Temple and Schur bounds for Cr₃Ni₂ as a 5-site fragment of the triangular lattice

Sites 1, 3 are Ni²⁺ (s = 1); sites 2, 4, 5 are Cr³⁺ (s = 3/2). H = Σ J Sᵢ·Sⱼ over 5 bonds (model values, cm⁻¹):
J = 12 on 2–5, 4–5
J = 8 on 3–4
J = −8 on 1–3
J = 6 on 1–4
Bound E(S), the lowest energy of total spin S, and find the ground state's spin.

Bounds are rounded outwards (lower ones down, upper ones up), and the terms of Schur's sum are rounded up. Errors and differences come from the printed numbers.

With S(…) summing spins, H is H₀ = −8 S₁·S₃ + 12 S(2,4)·S₅ plus V = 6 S₁·S₄ + 8 S₃·S₄. If S(1,3), S(2,4) and S(2,4,5) have spins a, b and c, H₀ has Kambe's levels ε = −4 a(a+1) − 6 b(b+1) + 6 c(c+1) − 6.5. Piece by piece,
  6 S₄·S(1,3) ≥ −6×(3/2)×(2 + 1) = −27
  2 S₃·S₄ ≥ −2×1×(3/2 + 1) = −5
Pairs in several pieces get their full J: 6 + 2 = 8 on 3–4. So V ≥ −27 − 5 = −32.

By Weyl, a sector's nth level is at least its nth ε − 32; ρ is this bound for n = 2. Its first Kambe state has ⟨H⟩ = η ≥ E, where each bond of V adds J × projection factors × the dot product of the groups it joins. V's squared elements w to other states follow from 6j symbols, and only nonzero ones are listed. Temple gives E ≥ η − Σw/(ρ − η) if η < ρ. The Schur complement gives E ≥ L if L < ρ and Σ w/(ε − 32 − L) ≤ η − L.

S = 1/2, 15 multiplets: (a, b, c) = (2, 3, 3/2) at ε = −80, (1, 3, 3/2) at −64, (2, 3, 5/2) at −50, (1, 2, 1/2) at −46, …
  η = −80 + 6×(1/2)×(4/5)×(−9/2) + 8×(1/2)×(4/5)×(−9/2) = −105.2, and ρ = −96.
  To (1, 3, 3/2) at −64: w = (6 − 8)²×1/5 = 0.8
  To (2, 3, 5/2) at −50: w = (6 + 8)²×3/50 = 11.76
  To (1, 2, 1/2) at −46: w = (6 − 8)²×7/16 = 1.75
  To (2, 2, 3/2) at −44: w = (6 + 8)²×567/2000 = 55.566
  To (1, 2, 3/2) at −28: w = (6 − 8)²×7/400 = 0.07
  To (2, 2, 5/2) at −14: w = (6 + 8)²×3/2000 = 0.294
  Temple: E ≥ −105.2 − 70.24/9.2 ≥ −112.84, worse than Weyl's −112.
  Schur: L = −107.56 works, as 0.8/11.56 + 11.76/25.56 + 1.75/29.56 + 55.566/31.56 + 0.07/47.56 + 0.294/61.56 ≤ 0.07 + 0.461 + 0.06 + 1.761 + 0.002 + 0.005 = 2.359 ≤ 2.36.

S = 3/2, 24 multiplets: (a, b, c) = (2, 3, 3/2) at ε = −80, (1, 3, 3/2) at −64, (2, 2, 1/2) at −62, (0, 3, 3/2) at −56, …
  η = −80 + 6×(1/2)×(4/5)×(−3) + 8×(1/2)×(4/5)×(−3) = −96.8, and ρ = −96.
  To (1, 3, 3/2) at −64: w = (6 − 8)²×16/25 = 2.56
  To (2, 2, 1/2) at −62: w = (6 + 8)²×63/160 = 77.175
  To (2, 3, 5/2) at −50: w = (6 + 8)²×21/100 = 41.16
  To (1, 2, 1/2) at −46: w = (6 − 8)²×7/32 = 0.875
  To (2, 2, 3/2) at −44: w = (6 + 8)²×63/500 = 24.696
  To (1, 3, 5/2) at −34: w = (6 − 8)²×1/100 = 0.04
  To (1, 2, 3/2) at −28: w = (6 − 8)²×7/125 = 0.224
  To (2, 2, 5/2) at −14: w = (6 + 8)²×21/4000 = 1.029
  To (1, 2, 5/2) at 2: w = (6 − 8)²×1/4000 = 0.001
  Temple: E ≥ −96.8 − 147.76/0.8 ≥ −281.50, worse than Weyl's −112.
  Schur: L = −106.05 works, as 2.56/10.05 + 77.175/12.05 + 41.16/24.05 + 0.875/28.05 + 24.696/30.05 + 0.04/40.05 + 0.224/46.05 + 1.029/60.05 + 0.001/76.05 ≤ 0.2548 + 6.4046 + 1.7115 + 0.0312 + 0.8219 + 0.001 + 0.0049 + 0.0172 + 0.0001 = 9.2472 ≤ 9.25.

S = 5/2, 24 multiplets: (a, b, c) = (2, 3, 3/2) at ε = −80, (1, 3, 3/2) at −64, (2, 2, 1/2) at −62, (2, 3, 5/2) at −50, …
  η = −80 + 6×(1/2)×(4/5)×(−1/2) + 8×(1/2)×(4/5)×(−1/2) = −82.8, and ρ = −96.
  To (1, 3, 3/2) at −64: w = (6 − 8)²×21/25 = 3.36
  To (2, 2, 1/2) at −62: w = (6 + 8)²×49/80 = 120.05
  To (2, 3, 5/2) at −50: w = (6 + 8)²×9/25 = 70.56
  To (2, 2, 3/2) at −44: w = (6 + 8)²×7/2000 = 0.686
  To (1, 3, 5/2) at −34: w = (6 − 8)²×3/50 = 0.24
  To (1, 2, 3/2) at −28: w = (6 − 8)²×147/2000 = 0.294
  To (2, 2, 5/2) at −14: w = (6 + 8)²×9/1000 = 1.764
  To (1, 2, 5/2) at 2: w = (6 − 8)²×3/2000 = 0.006
  Temple fails, as η ≥ ρ.
  Schur: L = −101.99 works, as 3.36/5.99 + 120.05/7.99 + 70.56/19.99 + 0.686/25.99 + 0.24/35.99 + 0.294/41.99 + 1.764/55.99 + 0.006/71.99 ≤ 0.561 + 15.0251 + 3.5298 + 0.0264 + 0.0067 + 0.0071 + 0.0316 + 0.0001 = 19.1878 ≤ 19.19.

S = 7/2, 18 multiplets: (a, b, c) = (2, 3, 3/2) at ε = −80, (2, 3, 5/2) at −50, (2, 2, 3/2) at −44, (1, 3, 5/2) at −34, …
  η = −80 + 6×(1/2)×(4/5)×3 + 8×(1/2)×(4/5)×3 = −63.2, and ρ = −82.
  To (2, 3, 5/2) at −50: w = (6 + 8)²×9/25 = 70.56
  To (2, 2, 3/2) at −44: w = (6 + 8)²×63/500 = 24.696
  To (1, 3, 5/2) at −34: w = (6 − 8)²×1/5 = 0.8
  To (2, 2, 5/2) at −14: w = (6 + 8)²×9/1000 = 1.764
  To (1, 2, 5/2) at 2: w = (6 − 8)²×1/200 = 0.02
  Temple fails, as η ≥ ρ.
  Schur: L = −85.58 works, as 70.56/3.58 + 24.696/9.58 + 0.8/19.58 + 1.764/39.58 + 0.02/55.58 ≤ 19.71 + 2.578 + 0.041 + 0.045 + 0.001 = 22.375 ≤ 22.38.

Diagonalization certifies −106.68184 ≤ E(1/2) ≤ −106.68183. Errors from that upper end, relative to η − E ≈ −105.2 + 106.68183 = 1.48183, with Schur and Ritz keeping the lowest Kambe states exactly:
  Weyl: ≥ −112 (359%)
  Temple: ≥ −112.84 (416%)
  1 state: ≥ −107.56 (59%), ≤ −105.2 (100%)
  2 states: ≥ −107.51 (56%), ≤ −105.22 (98.7%)
  3 states: ≥ −107.27 (40%), ≤ −105.59 (74%)
  5 states: ≥ −106.721 (2.6%), ≤ −106.601 (5.5%)
  9 states: ≥ −106.6899 (0.54%), ≤ −106.649 (2.2%)
  14 states: ≥ −106.68219 (0.024%), ≤ −106.6805 (0.090%)
Second-order perturbation theory, −105.2 − 0.8/16 − 11.76/30 − 1.75/34 − 55.566/36 − 0.07/52 − 0.294/66 ≈ −107.24, is too low by 38% of η − E.

For other spins Weyl gives E(9/2) ≥ −82 from (2, 3, 5/2), E(11/2) ≥ −40 from (2, 3, 7/2), E(13/2) ≥ 14 from (2, 3, 9/2). So S = 1/2 is lowest, by between −106.05 + 106.68183 = 0.63183 and −96.8 + 106.68184 = 9.88184 cm⁻¹.